Charge transfer with three strictly correlated electrons on 8 sites of a square lattice

A finite lattice model has three electrons, at most one per site. The sites are A (0,0), B (1,0), C (0,1), D (1,1), E (2,1), F (0,2), G (1,2), H (1,3):

  A B
  C D E
  F G
    H

The softened Coulomb pair energy 120/(r + 2) is rounded to w = 40, 35, 30, 28, 24, 23 at squared distances r² = 1, 2, 4, 5, 9, 10. For 0 ≤ x ≤ 0.45 the mean occupations are ρ = A 0.05 + x, B 0.15, C 0.1 + x, D 0.2 + x, E 0.2, F 0.45 − x, G 0.85 − x, H 1 − x. A plan is a mixture of configurations (lists of occupied sites) with these means, and V(x) is the least mean repulsion of any plan.

The pair energies are
   B  C  D  E  F  G  H
A 40 40 35 28 30 28 23
B    35 40 35 28 30 24
C       40 30 40 35 28
D          40 35 40 30
E             28 35 28
F                40 35
G                   40

Lower bounds. For a potential u on the sites, let c be the least of repulsion minus summed u over the 56 configurations. Averaging over a plan gives V(x) ≥ c + Σ u_i ρ_i(x), a line of slope u_A + u_C + u_D − u_F − u_G − u_H. Each u below is optimal at the stated x, and a configuration that attains c is in brackets.
1. At x = 0, u = (0, 3, 12, 19, 12, 24, 36, 24) has c = 91 − 60 = 31 (AGH) and Σuρ = 73.25 − 53x, so V ≥ 104.25 − 53x.
2. At x = 0.45, u = (13, 10, 23, 23, 10, 11, 15, 0) has c = 98 − 46 = 52 (ACE) and Σuρ = 28.75 + 33x, so V ≥ 80.75 + 33x.
3. Lines 1 and 2 cross at x ≈ 0.27, where u = (0, 3, 10, 19, 7, 12, 22, 8) has c = 88 − 27 = 61 (ADH) and Σuρ = 38.75 − 13x, so V ≥ 99.75 − 13x.
4. Lines 1 and 3 cross at x ≈ 0.11, where u = (0, 3, 12, 19, 10, 17, 27, 15) has c = 91 − 42 = 49 (AGH) and Σuρ = 53.05 − 28x, so V ≥ 102.05 − 28x.
5. Lines 2 and 3 cross at x ≈ 0.41, where u = (0, 0, 10, 13, 0, 8, 16, 1) has c = 103 − 29 = 74 (ADG) and Σuρ = 21.8 − 2x, so V ≥ 95.8 − 2x.
6. Lines 1 and 4 cross at x ≈ 0.09, where u = (0, 3, 12, 19, 10, 24, 34, 22) has c = 91 − 56 = 35 (AGH) and Σuρ = 69.15 − 49x, so V ≥ 104.15 − 49x.
7. Lines 3 and 4 cross at x ≈ 0.15, where u = (0, 3, 12, 19, 8, 15, 25, 11) has c = 91 − 36 = 55 (AGH) and Σuρ = 46.05 − 20x, so V ≥ 101.05 − 20x.
8. Lines 3 and 5 cross at x ≈ 0.36, where u = (0, 3, 10, 16, 3, 8, 19, 4) has c = 103 − 35 = 68 (ADG) and Σuρ = 29 − 5x, so V ≥ 97 − 5x.
9. Lines 2 and 5 cross at x = 0.43, where u = (6, 3, 16, 16, 3, 11, 15, 0) has c = 103 − 37 = 66 (ACG) and Σuρ = 23.85 + 12x, so V ≥ 89.85 + 12x.
10. Lines 3 and 7 cross at x ≈ 0.19, where u = (0, 3, 12, 19, 7, 14, 24, 10) has c = 91 − 34 = 57 (AGH) and Σuρ = 43.55 − 17x, so V ≥ 100.55 − 17x.
11. Lines 3 and 8 cross at x ≈ 0.34, where u = (0, 3, 10, 19, 6, 11, 22, 7) has c = 103 − 41 = 62 (ADG) and Σuρ = 37.1 − 11x, so V ≥ 99.1 − 11x.

Upper bounds. At both ends, and wherever the highest line changes, a plan attains it:
x = 0: 0.3 FGH + 0.2 DGH + 0.15 BGH + 0.15 EFH + 0.1 CGH + 0.05 AGH + 0.05 EGH costs 0.3·115 + 0.2·110 + 0.15·94 + 0.15·91 + 0.1·103 + 0.05·91 + 0.05·103 = 104.25.
Lines 1 and 6, x = 0.1/4 = 0.025: 0.225 DGH + 0.225 FGH + 0.175 EFH + 0.15 BGH + 0.125 CGH + 0.075 AGH + 0.025 EFG costs 0.225·110 + 0.225·115 + 0.175·91 + 0.15·94 + 0.125·103 + 0.075·91 + 0.025·103 = 102.925.
Lines 6 and 4, x = 2.1/21 = 0.1: 0.2 CGH + 0.15 AGH + 0.15 BGH + 0.15 DFH + 0.15 DGH + 0.1 EFG + 0.1 EFH costs 0.2·103 + 0.15·91 + 0.15·94 + 0.15·100 + 0.15·110 + 0.1·103 + 0.1·91 = 99.25.
Lines 4 and 7, x = 1/8 = 0.125: 0.2 DFH + 0.175 AGH + 0.15 BGH + 0.15 CGH + 0.125 DGH + 0.125 EFG + 0.075 CEH costs 0.2·100 + 0.175·91 + 0.15·94 + 0.15·103 + 0.125·110 + 0.125·103 + 0.075·86 = 98.55.
Lines 7 and 10, x = 0.5/3 = 1/6: 17/60 DFH + 13/60 AGH + 1/6 CEG + 0.15 BGH + 1/12 DGH + 1/15 CGH + 1/30 CEH costs (17/60)·100 + (13/60)·91 + (1/6)·100 + 0.15·94 + (1/12)·110 + (1/15)·103 + (1/30)·86 = 5863/60.
Lines 10 and 3, x = 0.8/4 = 0.2: 0.25 AGH + 0.25 DFH + 0.2 CEG + 0.15 BGH + 0.1 CDH + 0.05 DGH costs 0.25·91 + 0.25·100 + 0.2·100 + 0.15·94 + 0.1·98 + 0.05·110 = 97.15.
Lines 3 and 11, x = 0.65/2 = 0.325: 0.25 ADH + 0.225 CDH + 0.2 CEG + 0.125 AGH + 0.125 BFG + 0.05 DGH + 0.025 BGH costs 0.25·88 + 0.225·98 + 0.2·100 + 0.125·91 + 0.125·98 + 0.05·110 + 0.025·94 = 95.525.
Lines 11 and 8, x = 2.1/6 = 0.35: 0.25 ADH + 0.25 CDH + 0.2 CEG + 0.1 AGH + 0.1 BFG + 0.05 ADG + 0.05 BGH costs 0.25·88 + 0.25·98 + 0.2·100 + 0.1·91 + 0.1·98 + 0.05·103 + 0.05·94 = 95.25.
Lines 8 and 5, x = 1.2/3 = 0.4: 0.35 ADH + 0.2 CDH + 0.2 CEG + 0.1 BCG + 0.05 ADG + 0.05 AGH + 0.05 BFG costs 0.35·88 + 0.2·98 + 0.2·100 + 0.1·100 + 0.05·103 + 0.05·91 + 0.05·98 = 95.
Lines 5 and 9, x = 5.95/14 = 0.425: 0.4 ADH + 0.2 CEG + 0.175 CDH + 0.15 BCG + 0.05 ADG + 0.025 AFG costs 0.4·88 + 0.2·100 + 0.175·98 + 0.15·100 + 0.05·103 + 0.025·98 = 94.95.
Lines 9 and 2, x = 9.1/21 = 13/30: 23/60 ADH + 11/60 CDH + 11/60 CEG + 0.15 BCG + 1/15 ADG + 1/60 ACG + 1/60 AEF costs (23/60)·88 + (11/60)·98 + (11/60)·100 + 0.15·100 + (1/15)·103 + (1/60)·103 + (1/60)·86 = 95.05.
x = 0.45: 0.35 ADH + 0.2 CDH + 0.15 BCG + 0.15 CEG + 0.1 ADG + 0.05 ACE costs 0.35·88 + 0.2·98 + 0.15·100 + 0.15·100 + 0.1·103 + 0.05·98 = 95.6.
Mixing neighbouring plans attains it in between, so V is exact throughout. Its greatest sag below its end-to-end chord is 3.33, and relative to that the largest gap was 193% with 2 lines, 18% with 3 or 4, 7.6% with 5, 6.8% with 6, 3.7% with 7, 2.1% with 8, 1.7% with 9 and 1.1% with 10.

At a kink two potentials are optimal, so their difference stops a combination of counts n from fluctuating:
x | slope | in every optimal plan
0.025 | −53 → −49 | n(EGH) = 2
0.1 | −49 → −28 | n(FGH) = 2
0.125 | −28 → −20 | 2n(H) + n(EFG) = 3
1/6 | −20 → −17 | n(ABCD) = 1
0.2 | −17 → −13 | n(ABDE) = 1
0.325 | −13 → −11 | n(EFH) = 1
0.35 | −11 → −5 | n(ABC) = 1
0.4 | −5 → −2 | n(ACF) = 1
0.425 | −2 → 12 | 3n(AC) − 4n(GH) = −1
13/30 | 12 → 33 | n(FGH) = 1
For any bias b between −49 and −28, V(x) − bx is least at x = 0.1.